Cluster expansion of a lattice gas on the quartz net: how to share the energy among clusters

The infinite quartz net has sites (1,0,0), (0,1,1), (1,1,2), repeated with periods (2,0,0), (0,2,0) and (0,0,3), with metric R² = 2x² + 2xy + 2y² + z². Each site has an occupation n = 0 or 1, and H = Σ V nᵢnⱼ + Σ W nᵢnⱼnₖ − Σ μ nᵢ, counting each pair once, with couplings labelled by symmetry class. W acts on every image of the right triangle (1,0,0), (0,1,1), (1,1,2) (2 per site).

class | R² | example | pairs per site
1 | 3 | (1,0,0) to (0,1,1) | 2
2 | 6 | (1,0,0) to (1,1,2) | 2

Bound the ground-state energy per site, E₀, for (V₁, V₂, W, μ) = (3, 2, −1, 7), (3, 1, −1, 9) and (5, 4, 1, 20).

With spatial averages θ = ⟨n⟩, P = ⟨nᵢnⱼ⟩ and T = ⟨nᵢnⱼnₖ⟩, the energy per site is E = 2V₁P₁ + 2V₂P₂ + 2WT − μθ. If a cluster's energy ε averages to E over its symmetry images, then E₀ ≥ min ε. Equal shares divide each coefficient by the number of such terms in the cluster. Optimized shares, from a linear program, move weight between terms that are congruent under the lattice's symmetries. Consistent marginals also allow differences of congruent products that are not in H, which average to zero too. Every bound is checked exactly on all states. The clusters need not be nested, and a site's letter also stands for its value.

sites | cluster | terms in θ, P₁, P₂, T | states up to symmetry
5 | a (1,0,0), b (−1,2,0), c (0,1,1), d (−1,1,2), e (1,1,2) | 5, 4, 2, 2 | 14
6 | a (1,1,−1), b (1,0,0), c (1,2,0), d (0,1,1), e (2,1,1), f (1,1,2) | 6, 6, 4, 4 | 24
7 | a (0,1,−2), b (1,1,−1), c (1,0,0), d (0,1,1), e (1,1,2), f (1,0,3), g (0,1,4) | 7, 6, 5, 5 | 72
10 | a (0,1,−2), b (2,1,−2), c (1,1,−1), d (1,0,0), e (1,2,0), f (0,1,1), g (2,1,1), k (1,1,2), l (1,0,3), m (1,2,3) | 10, 10, 8, 8 | 288
11 | a (1,1,−1), b (1,0,0), c (1,2,0), d (0,1,1), e (2,1,1), f (1,1,2), g (1,0,3), k (1,2,3), l (0,1,4), m (2,1,4), o (1,1,5) | 11, 12, 10, 10 | 576

The 5-site cluster can be checked by hand. The table below lists its states up to symmetry, with their sums of the terms in θ, P₁, P₂, T, and their energies.
For (3, 2, −1, 7), equal shares for (θ, P₁, P₂, T) are (−7/5, 3/2, 2, −1), which gives ε₁ ≥ −14/5. Adding (7/30)(a + b + d + e) − (14/15)c, which averages to 0, gives ε₁′ ≥ −7/3.
For (3, 1, −1, 9), equal shares are (−9/5, 3/2, 1, −1), which gives ε₂ ≥ −26/5. Adding (17/40)(a + b + d + e) − (17/10)c, which averages to 0, gives ε₂′ ≥ −7/2.
For (5, 4, 1, 20), equal shares are (−4, 5/2, 4, 1), which gives ε₃ ≥ −8. Adding (1/4)(a + b + d + e) − c, which averages to 0, gives ε₃′ ≥ −15/2.

abcde | sums of its terms | 10ε₁ | 6ε₁′ | 10ε₂ | 8ε₂′ | 2ε₃ | 4ε₃′
00000 | 0, 0, 0, 0 | 0 | 0 | 0 | 0 | 0 | 0
00001 | 1, 0, 0, 0 | −14 | −7 | −18 | −11 | −8 | −15
00011 | 2, 0, 0, 0 | −28 | −14 | −36 | −22 | −16 | −30
00100 | 1, 0, 0, 0 | −14 | −14 | −18 | −28 | −8 | −20
00101 | 2, 1, 0, 0 | −13 | −12 | −21 | −27 | −11 | −25
00111 | 3, 2, 0, 0 | −12 | −10 | −24 | −26 | −14 | −30
01001 | 2, 0, 0, 0 | −28 | −14 | −36 | −22 | −16 | −30
01010 | 2, 0, 1, 0 | −8 | −2 | −26 | −14 | −8 | −14
01011 | 3, 0, 1, 0 | −22 | −9 | −44 | −25 | −16 | −29
01101 | 3, 2, 0, 0 | −12 | −10 | −24 | −26 | −14 | −30
01110 | 3, 2, 1, 1 | −2 | −4 | −24 | −26 | −4 | −10
01111 | 4, 3, 1, 1 | −1 | −2 | −27 | −25 | −7 | −15
11011 | 4, 0, 2, 0 | −16 | −4 | −52 | −28 | −16 | −28
11111 | 5, 4, 2, 2 | 10 | 6 | −30 | −24 | 0 | 0

For (3, 2, −1, 7), take particles only where y ≡ 0 mod 2 (3-site cell, space group C222). Its moments (θ, P₁, P₂, T) are (1/3, 0, 0, 0), so E₀ ≤ −7/3. The table gives a lowest state of each cluster under equal shares, and its lower bounds. Gaps, in brackets, are relative to the ordering energy (a uniformly random configuration’s energy minus this one’s), −5/4 + 7/3 = 13/12. Consistent marginals gain nothing over optimized shares on these clusters.

sites | lowest state | equal | optimized
5 | 00011 | −14/5 (43%) | −7/3
6 | 011110 | −8/3 (31%) | −7/3
7 | 1001001 | −3 (62%) | −7/3
10 | 1100011011 | −16/5 (80%) | −7/3
11 | 01100011110 | −31/11 (45%) | −7/3

So E₀ = −7/3. On 5 sites equal shares pick 00011, which, averaged over the cluster's symmetries, gives ⟨c⟩ = 0 but ⟨a⟩ = 1/2, although these are congruent.

For (3, 1, −1, 9), take particles only where z ≡ 0 mod 2 (6-site cell, space group P6₄22). Its moments are (1/2, 0, 1/2, 0), so E₀ ≤ −7/2. Gaps, in brackets, are relative to the ordering energy, −11/4 + 7/2 = 3/4. Consistent marginals gain nothing over optimized shares on these clusters.

sites | lowest state | equal | optimized
5 | 11011 | −26/5 (227%) | −7/2
6 | 011110 | −4 (67%) | −7/2
7 | 1010101 | −138/35 (59%) | −7/2
10 | 1101111011 | −5 (200%) | −7/2
11 | 01111011110 | −228/55 (86%) | −7/2

So E₀ = −7/2.

For (5, 4, 1, 20), take particles only where z ≡ 0, 1 mod 4 (12-site cell, space group P6₂22). Its moments are (1/2, 1/4, 0, 0), so E₀ ≤ −15/2. Gaps, in brackets, are relative to the ordering energy, −21/4 + 15/2 = 9/4. Consistent marginals gain nothing over optimized shares on these clusters.

sites | lowest state | equal | optimized
5 | 00011 | −8 (22%) | −15/2
6 | 011110 | −10 (111%) | −15/2
7 | 1001001 | −60/7 (48%) | −15/2
10 | 1100011011 | −10 (111%) | −15/2
11 | 01111011110 | −1586/165 (94%) | −15/2

So E₀ = −15/2.

The linear programs for the two largest clusters took 0.1 s on 10 sites and 0.2 s on 11 sites.